Onsager's bound for 180 ions in a quartic trap

180 classical point ions move in three dimensions, each of charge q = 1. A pair at distance r has the energy qq′/r, and the trap gives each particle ρ⁴/4, where ρ is its distance from the centre. Enclose the lowest energy E₀.

Bounds are rounded outwards (lower ones down, upper ones up). Gaps come from the printed bounds.

Onsager's idea is to smear each charge over a ball of radius a. By Newton's theorem that can only lower the repulsions, and it adds the self-energy 3q²/(5a). The result is a charged fluid, whose energy is convex in its density, so it can't lie below the fluid's equilibrium.

Averaging over the ball takes ρ² to ρ² + (3/5)a² and ρ⁴ to ρ⁴ + 2a²ρ² + (3/7)a⁴. With a = 0.47 (the best in a scan by steps of 0.01), a ball in the well W = ρ⁴/4 − 0.2209ρ²/2 thus has the true trap energy minus 0.0094108. In equilibrium Gauss's law puts the charge y = ρ²W′ = ρ⁵ − 0.2209ρ³ within ρ, so the fluid runs from ρ = 0.47 to R = 2.84096, where y = 180. Its energy ∫ (y/ρ + W) dy is the rise of 0.694444ρ⁹ − 0.355018ρ⁷ + 0.0439171ρ⁵ between them, which is 7849.705 with the unrounded edges and coefficients. Correcting 180 trap energies, and removing 180 self-energies of 1.2766, gives E₀ ≥ 7621.61. These other radii do worse:
a | coefficient of ρ²/2 | inner edge | outer edge | self-energy | lower bound
0.17 | −0.0289 | 0.17 | 2.827 | 3.5294 | 7313.8
0.27 | −0.0729 | 0.27 | 2.83 | 2.2222 | 7526.6
0.37 | −0.1369 | 0.37 | 2.835 | 1.6216 | 7602.1
0.57 | −0.3249 | 0.57 | 2.848 | 1.0526 | 7609.4
0.67 | −0.4489 | 0.67 | 2.857 | 0.8955 | 7575.7
0.87 | −0.7569 | 0.87 | 2.88 | 0.6897 | 7460.6

The best of 78 numerical descents gives 7621.61 ≤ E₀ ≤ 7630.77. Its particles lie at these ρ:
fluid | crystal | 2a | median distance to the nearest particle
0.47–2.84 | 40 at 1.73–1.79, 140 at 2.50–2.56 | 0.94 | 0.77

Overlapping balls account for 9.0% of the gap (uncertified, from unrounded values): 486 pairs within 0.94, the closest at 0.74. The rest is the smeared crystal's energy above the fluid's. Relative to the correlation energy, 333.2, by which the crystal undercuts the 7963.94 of a fluid in the true trap, the gap is 2.7%.